Closed walks for free fermions on a graph of eight sites and eleven bonds

Each site has one fermion mode, and the number of particles is free. Enclose the lowest eigenvalue E₀ of
  (a) H = (−c₁†c₂ − c₁†c₃ − c₂†c₄ − 2c₃†c₅ − c₃†c₆ − c₄†c₆ − 2c₄†c₇ − c₅†c₆ − 2c₅†c₈ − c₆†c₇ − 2c₇†c₈ + h.c.)
  (b) H = (−c₁†c₂ − c₁†c₃ − c₂†c₄ − c₃†c₅ − c₃†c₆ − c₄†c₆ − c₄†c₇ − c₅†c₆ − c₅†c₈ − c₆†c₇ − c₇†c₈ + h.c.)
  (c) H = (−c₁†c₂ − c₁†c₃ − c₂†c₄ − c₃†c₅ − c₃†c₆ − c₄†c₆ − c₄†c₇ − c₅†c₆ − c₅†c₈ − c₆†c₇ − c₇†c₈ + h.c.) + c₆†c₆ + 2c₈†c₈

Bounds, including intermediate ones, are rounded outwards (lower ones down, upper ones up). Percentages come from the rounded numbers as printed.

(a) Let T be the one-particle matrix. Filling its negative levels gives E₀ = (tr T − S)/2, with S = tr |T|. S is bounded through the traces of powers of T, which are sums over closed walks. Here tr T = 0. Applied to each site's unit vector, T, T² and T³ give
  site 1 (and 2, in another order): (0, −1, −1, 0, 0, 0, 0, 0), (2, 0, 0, 1, 2, 1, 0, 0), (0, −3, −7, −1, −1, −3, −3, −4)
  site 3 (and 4): (−1, 0, 0, 0, −2, −1, 0, 0), (0, 1, 6, 1, 1, 2, 1, 4), (−7, −1, −4, −5, −22, −9, −12, −4)
  site 5 (and 7): (0, 0, −2, 0, 0, −1, 0, −2), (2, 0, 1, 1, 9, 2, 5, 0), (−1, −3, −22, −12, −4, −16, −4, −28)
  site 6: (0, 0, −1, −1, −1, 0, −1, 0), (1, 1, 2, 2, 2, 4, 2, 4), (−3, −3, −9, −9, −16, −8, −16, −8)
  site 8: (0, 0, 0, 0, −2, 0, −2, 0), (0, 0, 4, 4, 0, 4, 0, 8), (−4, −4, −4, −4, −28, −8, −28, 0)
Their squared norms add up to tr T² = 2·2 + 2·6 + 2·9 + 4 + 8 = 46, tr T⁴ = 2·10 + 2·60 + 2·116 + 50 + 112 = 534 and tr T⁶ = 2·94 + 2·816 + 2·1710 + 820 + 1696 = 7756. By Hölder's inequality, √((tr T²)³/tr T⁴) ≤ S ≤ √(n tr T²) for n sites. That is √(46³/534) ≤ S ≤ √(8·46), or 13.5010 ≤ S ≤ 19.1834.

By the rows' sums of absolute values, every level has a size x between 0 and 5. Sum over the levels a polynomial that is nonnegative there, and whose only odd power is x:
  (x − 2)²(5 − x)(x + 9) = −x⁴ + 57x² − 196x + 180, so S ≤ (−534 + 57·46 + 180·8)/196 = 18
  (x² − 5x + 5)²(x² + 10x + 30) = x⁶ − 35x⁴ + 575x² − 1250x + 750, so S ≤ (7756 − 35·534 + 575·46 + 750·8)/1250 = 17.2128
  x(x − 3)²(5 − x)(11x² + 121x + 384) = −11x⁶ + 518x⁴ − 9531x² + 17280x, so S ≥ (11·7756 − 518·534 + 9531·46)/17280 ≥ 14.3015
Finally, E₀ = −S/2.

Hence −8.6064 ≤ E₀ ≤ −7.1507, a gap of 20% of the upper bound's depth below the spectrum's mean (at 0). Numerically (uncertified) E₀ ≈ −8.2836, so the upper bound has 78% of the slack.

(b) Here tr T = 0. Applied to each site's unit vector, T, T² and T³ give
  site 1 (and 2): (0, −1, −1, 0, 0, 0, 0, 0), (2, 0, 0, 1, 1, 1, 0, 0), (0, −3, −4, −1, −1, −2, −2, −1)
  site 3 (and 4): (−1, 0, 0, 0, −1, −1, 0, 0), (0, 1, 3, 1, 1, 1, 1, 1), (−4, −1, −2, −3, −5, −6, −3, −2)
  site 5 (and 7): (0, 0, −1, 0, 0, −1, 0, −1), (1, 0, 1, 1, 3, 1, 2, 0), (−1, −2, −5, −3, −2, −7, −2, −5)
  site 6: (0, 0, −1, −1, −1, 0, −1, 0), (1, 1, 1, 1, 1, 4, 1, 2), (−2, −2, −6, −6, −7, −4, −7, −2)
  site 8: (0, 0, 0, 0, −1, 0, −1, 0), (0, 0, 1, 1, 0, 2, 0, 2), (−1, −1, −2, −2, −5, −2, −5, 0)
So tr T² = 2·2 + 2·3 + 2·3 + 4 + 2 = 22, tr T⁴ = 2·7 + 2·15 + 2·17 + 26 + 10 = 114 and tr T⁶ = 2·36 + 2·104 + 2·121 + 198 + 64 = 784. By Hölder's inequality, √(22³/114) ≤ S ≤ √(8·22), or 9.6645 ≤ S ≤ 13.2665.

Now x ≤ 4:
  (2x − 3)²(4 − x)(x + 7) = −4x⁴ + 139x² − 363x + 252, so S ≤ (−4·114 + 139·22 + 252·8)/363 = 4618/363 ≤ 12.7218
  (x² − 4x + 3)²(x² + 8x + 19) = x⁶ − 23x⁴ + 235x² − 384x + 171, so S ≤ (784 − 23·114 + 235·22 + 171·8)/384 = 1175/96 ≤ 12.2396
  x(x − 2)²(4 − x)(x² + 8x + 18) = −x⁶ + 26x⁴ − 232x² + 288x, so S ≥ (784 − 26·114 + 232·22)/288 = 731/72 ≥ 10.1527
Finally, E₀ = −S/2.

Hence −6.1198 ≤ E₀ ≤ −5.0763, a gap of 21% of the upper bound's depth below the spectrum's mean (at 0). Numerically E₀ ≈ −5.8265, so the upper bound has 72% of the slack.

(c) Here tr T = 3. Applied to each site's unit vector, T, T² and T³ give
  site 1 (and 2): (0, −1, −1, 0, 0, 0, 0, 0), (2, 0, 0, 1, 1, 1, 0, 0), (0, −3, −4, −1, −1, −1, −2, −1)
  site 3 (and 4): (−1, 0, 0, 0, −1, −1, 0, 0), (0, 1, 3, 1, 1, 0, 1, 1), (−4, −1, −1, −2, −4, −6, −2, 0)
  site 5 (and 7): (0, 0, −1, 0, 0, −1, 0, −1), (1, 0, 1, 1, 3, 0, 2, −2), (−1, −2, −4, −2, 1, −7, 1, −9)
  site 6: (0, 0, −1, −1, −1, 1, −1, 0), (1, 1, 0, 0, 0, 5, 0, 2), (−1, −1, −6, −6, −7, 5, −7, 4)
  site 8: (0, 0, 0, 0, −1, 0, −1, 2), (0, 0, 1, 1, −2, 2, −2, 6), (−1, −1, 0, 0, −9, 4, −9, 16)
So tr T² = 2·2 + 2·3 + 2·3 + 5 + 6 = 27, tr T⁴ = 2·7 + 2·14 + 2·20 + 31 + 50 = 163 and tr T⁶ = 2·33 + 2·78 + 2·157 + 213 + 436 = 1185. By Hölder's inequality, √(27³/163) ≤ S ≤ √(8·27), or 10.9888 ≤ S ≤ 14.6970.

Now x ≤ 5:
  (x − 2)²(5 − x)(x + 9) = −x⁴ + 57x² − 196x + 180, so S ≤ (−163 + 57·27 + 180·8)/196 = 704/49 ≤ 14.3674
  (x² − 4x + 3)²(x² + 8x + 19) = x⁶ − 23x⁴ + 235x² − 384x + 171, so S ≤ (1185 − 23·163 + 235·27 + 171·8)/384 = 5149/384 ≤ 13.4089
  x(2x − 5)²(5 − x)(8x² + 80x + 225) = −32x⁶ + 1300x⁴ − 18125x² + 28125x, so S ≥ (32·1185 − 1300·163 + 18125·27)/28125 ≥ 11.2140
Finally, E₀ = (3 − S)/2.

Hence −5.2045 ≤ E₀ ≤ −4.1070, a gap of 20% of the upper bound's depth below the spectrum's mean (at 3/2). Numerically E₀ ≈ −4.9955, so the upper bound has 81% of the slack.